Traces of powers of H for the XXZ model on an open chain of three sites

Each site has a spin ½ with Pauli matrices X, Y, Z, and a string is a product of these. From symmetries and four moments of the spectrum, bound the lowest eigenvalue E₀ of
  (a) H = 2X₁X₂ + 2Y₁Y₂ + 2X₂X₃ + 2Y₂Y₃ + Z₁Z₂ + Z₂Z₃
  (b) H = 3X₁X₂ + 3Y₁Y₂ + 3X₂X₃ + 3Y₂Y₃ + Z₁Z₂ + Z₂Z₃
  (c) H = −X₁X₂ − Y₁Y₂ − X₂X₃ − Y₂Y₃ + 3Z₁Z₂ + 3Z₂Z₃

Bounds are rounded outwards (lower ones down, upper ones up). Percentages come from the rounded numbers as printed.

(a) Let τ be the trace divided by 8, which picks out the constant term. Then τ(H) = 0 and τ(H²) = 4 + 4 + 4 + 4 + 1 + 1 = 18. The commuting pairs give
  2(2X₁X₂)(2Y₁Y₂) = −8Z₁Z₂
  2(2X₁X₂)(2X₂X₃) = 8X₁X₃
  2(2X₁X₂)(Z₁Z₂) = −4Y₁Y₂
  2(2Y₁Y₂)(2Y₂Y₃) = 8Y₁Y₃
  2(2Y₁Y₂)(Z₁Z₂) = −4X₁X₂
  2(2X₂X₃)(2Y₂Y₃) = −8Z₂Z₃
  2(2X₂X₃)(Z₂Z₃) = −4Y₂Y₃
  2(2Y₂Y₃)(Z₂Z₃) = −4X₂X₃
  2(Z₁Z₂)(Z₂Z₃) = 2Z₁Z₃
so H² = 18 − 8Z₁Z₂ + 8X₁X₃ − 4Y₁Y₂ + 8Y₁Y₃ − 4X₁X₂ − 8Z₂Z₃ − 4Y₂Y₃ − 4X₂X₃ + 2Z₁Z₃. Pairing equal strings, τ(H³) = 2·(−4) + 2·(−4) + 2·(−4) + 2·(−4) − 8 − 8 = −48 and τ(H⁴) = 18² + 8² + 8² + 4² + 8² + 4² + 8² + 4² + 4² + 2² = 648.

By Samuelson's inequality, a value taken by a fraction w of a list is within √(variance·(1/w − 1)) of its mean. With w = 1/8, E₀ ≥ −√(18·7) = −3√14 ≥ −11.2250. But X₁X₂X₃ and Z₁Z₂Z₃ commute with H and anticommute with each other, so every level is at least double. Then w = 1/4 and E₀ ≥ −3√6 ≥ −7.3485.

The same inequality holds for the spectrum of (H − 5/2)². For (H − a)², the mean is τ(H²) + a² and the variance is τ(H⁴) − τ(H²)² − 4aτ(H³) + 4a²τ(H²). Here the mean is 18 + 25/4 = 97/4 and the variance is 648 − 324 + 480 + 450 = 1254. So (E₀ − 5/2)² ≤ 97/4 + √(1254·3) = 97/4 + 3√418, and E₀ ≥ −6.7513.

The best mixed state proportional to (H − b)² has as its energy the lower root of τ(H²)x² − τ(H³)x − τ(H²)². From 18x² + 48x − 324 = 0, E₀ ≤ −5.7805. To do better, take the state (unnormalized, with Z = 1 on ↑):
  3|↑↓↓⟩ − 5|↓↑↓⟩ + 3|↓↓↑⟩ on sites 1, 2 and 3, with ⟨X₁X₂⟩ = ⟨Y₁Y₂⟩ = ⟨X₂X₃⟩ = ⟨Y₂Y₃⟩ = −30/43, ⟨Z₁Z₂⟩ = ⟨Z₂Z₃⟩ = −25/43
This gives ⟨H⟩ = 2·(−30/43) + 2·(−30/43) + 2·(−30/43) + 2·(−30/43) − 25/43 − 25/43 = −290/43 ≤ −6.7441.

Hence −6.7513 ≤ E₀ ≤ −6.7441, a gap of 0.11% of the trial energy's depth below the spectrum's mean (at 0). Numerically (uncertified) E₀ ≈ −6.74456, so the lower bound has 94% of the slack.

(b) Here τ(H²) = 9 + 9 + 9 + 9 + 1 + 1 = 38. The commuting pairs give
  2(3X₁X₂)(3Y₁Y₂) = −18Z₁Z₂
  2(3X₁X₂)(3X₂X₃) = 18X₁X₃
  2(3X₁X₂)(Z₁Z₂) = −6Y₁Y₂
  2(3Y₁Y₂)(3Y₂Y₃) = 18Y₁Y₃
  2(3Y₁Y₂)(Z₁Z₂) = −6X₁X₂
  2(3X₂X₃)(3Y₂Y₃) = −18Z₂Z₃
  2(3X₂X₃)(Z₂Z₃) = −6Y₂Y₃
  2(3Y₂Y₃)(Z₂Z₃) = −6X₂X₃
  2(Z₁Z₂)(Z₂Z₃) = 2Z₁Z₃
so H² = 38 − 18Z₁Z₂ + 18X₁X₃ − 6Y₁Y₂ + 18Y₁Y₃ − 6X₁X₂ − 18Z₂Z₃ − 6Y₂Y₃ − 6X₂X₃ + 2Z₁Z₃. Pairing equal strings, τ(H³) = 3·(−6) + 3·(−6) + 3·(−6) + 3·(−6) − 18 − 18 = −108 and τ(H⁴) = 38² + 18² + 18² + 6² + 18² + 6² + 18² + 6² + 6² + 2² = 2888.

With w = 1/8, E₀ ≥ −√(38·7) = −√266 ≥ −16.3096. Again every level is at least double. Then w = 1/4 and E₀ ≥ −√114 ≥ −10.6771.

The same inequality holds for the spectrum of (H − 4)². Here the mean is 38 + 16 = 54 and the variance is 2888 − 1444 + 1728 + 2432 = 5604. So (E₀ − 4)² ≤ 54 + √(5604·3) = 54 + 6√467, and E₀ ≥ −9.5522.

From 38x² + 108x − 1444 = 0, E₀ ≤ −7.7471. To do better, take the state:
  2|↑↓↓⟩ − 3|↓↑↓⟩ + 2|↓↓↑⟩ on sites 1, 2 and 3, with ⟨X₁X₂⟩ = ⟨Y₁Y₂⟩ = ⟨X₂X₃⟩ = ⟨Y₂Y₃⟩ = −12/17, ⟨Z₁Z₂⟩ = ⟨Z₂Z₃⟩ = −9/17
This gives ⟨H⟩ = 3·(−12/17) + 3·(−12/17) + 3·(−12/17) + 3·(−12/17) − 9/17 − 9/17 = −162/17 ≤ −9.5294.

Hence −9.5522 ≤ E₀ ≤ −9.5294, a gap of 0.24% of the trial energy's depth below the spectrum's mean (at 0). Numerically E₀ ≈ −9.5440, so the upper bound has 64% of the slack.

(c) Here τ(H²) = 1 + 1 + 1 + 1 + 9 + 9 = 22. The commuting pairs give
  2(−X₁X₂)(−Y₁Y₂) = −2Z₁Z₂
  2(−X₁X₂)(−X₂X₃) = 2X₁X₃
  2(−X₁X₂)(3Z₁Z₂) = 6Y₁Y₂
  2(−Y₁Y₂)(−Y₂Y₃) = 2Y₁Y₃
  2(−Y₁Y₂)(3Z₁Z₂) = 6X₁X₂
  2(−X₂X₃)(−Y₂Y₃) = −2Z₂Z₃
  2(−X₂X₃)(3Z₂Z₃) = 6Y₂Y₃
  2(−Y₂Y₃)(3Z₂Z₃) = 6X₂X₃
  2(3Z₁Z₂)(3Z₂Z₃) = 18Z₁Z₃
so H² = 22 − 2Z₁Z₂ + 2X₁X₃ + 6Y₁Y₂ + 2Y₁Y₃ + 6X₁X₂ − 2Z₂Z₃ + 6Y₂Y₃ + 6X₂X₃ + 18Z₁Z₃. Pairing equal strings, τ(H³) = −6 − 6 − 6 − 6 + 3·(−2) + 3·(−2) = −36 and τ(H⁴) = 22² + 2² + 2² + 6² + 2² + 6² + 2² + 6² + 6² + 18² = 968.

With w = 1/8, E₀ ≥ −√(22·7) = −√154 ≥ −12.4097. Again every level is at least double. Then w = 1/4 and E₀ ≥ −√66 ≥ −8.1241.

The same inequality holds for the spectrum of (H − 3)². Here the mean is 22 + 9 = 31 and the variance is 968 − 484 + 432 + 792 = 1708. So (E₀ − 3)² ≤ 31 + √(1708·3) = 31 + 2√1281, and E₀ ≥ −7.1283.

From 22x² + 36x − 484 = 0, E₀ ≤ −5.5794. To do better, take the state:
  2|↑↑↓⟩ + 7|↑↓↑⟩ − |↑↓↓⟩ + 2|↓↑↑⟩ − 4|↓↑↓⟩ − |↓↓↑⟩ on sites 1, 2 and 3, with ⟨X₁X₂⟩ = ⟨Y₁Y₂⟩ = ⟨X₂X₃⟩ = ⟨Y₂Y₃⟩ = 12/25, ⟨Z₁Z₂⟩ = ⟨Z₂Z₃⟩ = −13/15
This gives ⟨H⟩ = −12/25 − 12/25 − 12/25 − 12/25 + 3·(−13/15) + 3·(−13/15) = −7.12.

Hence −7.1283 ≤ E₀ ≤ −7.12, a gap of 0.12% of the trial energy's depth below the spectrum's mean (at 0). Numerically E₀ ≈ −7.12311, so the lower bound has 63% of the slack.